Weighted Anderson clusters for the spin-(½, 3/2, ½) Heisenberg trimerized chain

Each cell n ∈ ℤ has spins aₙ, bₙ and cₙ of lengths ½, 3/2 and ½ (ħ = 1), and

H = Σₙ [aₙ·bₙ + bₙ·cₙ − cₙ·aₙ₊₁].

Bound the ground-state energy per cell, e, by sharing each coupling among its copies in a finite cluster, equally and then optimally.

Gaps and percentage ranges come from the printed, rounded bounds, and the ranges are rounded outwards (lower ends down, upper ends up).

If the translates of K add up to H, then e is at least K's lowest level. All bounds are verified and rounded outwards. On the consecutive sites b₁, c₁, a₂, b₂ (written b₁…b₂), equal shares give

K = a₂·b₂ + b₁·c₁ − c₁·a₂.

For total spin 2, with b₁ + c₁ and b₁ + c₁ + a₂ of lengths (1, ½), (1, 3/2), (2, 3/2) or (2, 5/2), the matrix is [[−7/4, 1, 0, 0], [1, −11/8, −√15/8, 0], [0, −√15/8, 51/40, √21/5], [0, 0, √21/5, −3/20]]. The sectors of K begin at −(1 + 2√19)/4 ≈ −2.429 for total spin 0 (2 multiplets), −2.494 for 1 (4), −2.6074 for 2 (4), −0.75 for 3 (3) and 1.25 for 4 (1). The lowest is a root of 64λ³ + 80λ² − 276λ − 129. So e ≥ −2.608.

On a₁…b₂, equal shares give

K = (1/2) (a₁·b₁ + a₂·b₂) + b₁·c₁ − c₁·a₂.

The sectors of K begin at −2.490 for total spin ½ (6 multiplets), −2.6061 for 3/2 (8), −1.764 for 5/2 (7), −0.661 for 7/2 (4) and 1.25 for 9/2 (1). So e ≥ −2.607.

The lowest multiplet has ⟨a₁·b₁⟩ = −1.247 and ⟨a₂·b₂⟩ = −1.202. To first order, moving part of a positive coupling to a copy with a higher mean raises the level. Optimizing and rounding gives

K = 0.2 a₁·b₁ + 0.8 a₂·b₂ + b₁·c₁ − c₁·a₂.

The sectors of K begin at −2.481 for total spin ½, −2.598 for 3/2, −2.239 for 5/2, −0.634 for 7/2 and 1.25 for 9/2. So e ≥ −2.598.

Matrix-product states of bond dimension χ give e ≤ −2.557 (χ = 2), −2.5807 (χ = 4) and −2.5814 (χ = 8 to 48). For 11 of the 21 clusters tried, picked by their results, the table has the lower bound with equal shares, that level's total spin, and the bound with optimized shares. A gap is the distance to −2.5814 as a fraction of |e| ≈ 2.5814.

cluster | spins | states | equal shares | total spin | gap | optimized | gap | time
b₁…b₂ | 4 | 64 | −2.608 | 2 | 1.0% | −2.608 | 1.0% | 0.01 s
a₁…b₂ | 5 | 128 | −2.607 | 3/2 | 0.99% | −2.598 | 0.64% | 0.02 s
a₁…c₂ | 6 | 256 | −2.614 | 1 | 1.3% | −2.592 | 0.41% | 0.03 s
a₁…a₃ | 7 | 512 | −2.657 | ½ | 2.9% | −2.592 | 0.41% | 0.07 s
b₁…b₃ | 7 | 1024 | −2.594 | 5/2 | 0.49% | −2.593 | 0.45% | 0.07 s
a₁…b₃ | 8 | 2048 | −2.596 | 2 | 0.57% | −2.5886 | 0.28% | 0.2 s
a₁…c₃ | 9 | 4096 | −2.600 | 3/2 | 0.72% | −2.5861 | 0.18% | 0.1 s
b₁…a₄ | 9 | 4096 | −2.629 | 3/2 | 1.8% | −2.5886 | 0.28% | 0.3 s
c₁…b₄ | 9 | 4096 | −2.629 | 3/2 | 1.8% | −2.5886 | 0.28% | 0.3 s
c₁…c₄ | 10 | 8192 | −2.631 | 1 | 1.9% | −2.5861 | 0.18% | 0.4 s
c₁…a₅ | 11 | 16384 | −2.651 | ½ | 2.7% | −2.5861 | 0.18% | 1 s

So −2.5861 ≤ e ≤ −2.5814. The lower bound comes from the row a₁…c₃, whose shares are listed below. The cluster b₁…a₄, which cuts a₁·b₁ on the left and a₄·b₄ on the right, leaves an optimized gap of 0.0072, which is 1.5 times the 0.0047 of a₁…c₃, which cuts c₀·a₁ on the left and c₃·a₄ on the right. On a₁…b₃ optimizing gains 0.0074. With the rest kept equal, reweighting aₙ·bₙ and bₙ·cₙ alone recovers 90% of the unrounded gain; cₙ·aₙ₊₁ alone, 2% (separate gains need not add up).

On a₁…c₃, the rounded shares below, listed from left to right, prove e ≥ −2.5861. At the optimum, some state of the lowest level gives all copies of a term one mean. The means are uncertified.

term | copies' means at equal shares | new shares | common mean at the optimum | trial state
aₙ·bₙ | −1.25, −1.21, −1.21 | 0.06, 0.5, 0.44 | −1.227 | −1.228
bₙ·cₙ | −1.21, −1.21, −1.25 | 0.44, 0.5, 0.06 | −1.227 | −1.228
cₙ·aₙ₊₁ | 0.15, 0.15 | −0.5, −0.5 | 0.131 | 0.125

The classical energy is −1.75, so fluctuations deepen it by 47.5 to 47.8%. Linear spin-wave theory gives −2.4601, above [−2.5861, −2.5814].

With coupling J on cₙ·aₙ₊₁, the cluster a₁…b₂ has these rounded best shares. The upper bounds use χ ≤ 16.

J | equal-share bound | shares of aₙ·bₙ | e ≥ | e ≤
−0.25 | −2.5154 | 1/6, 5/6 | −2.5147 | −2.5108
−0.5 | −2.540 | 1/6, 5/6 | −2.5367 | −2.5286
−1.5 | −2.691 | 0.1, 0.9 | −2.676 | −2.651
−2 | −2.786 | 0.1, 0.9 | −2.764 | −2.733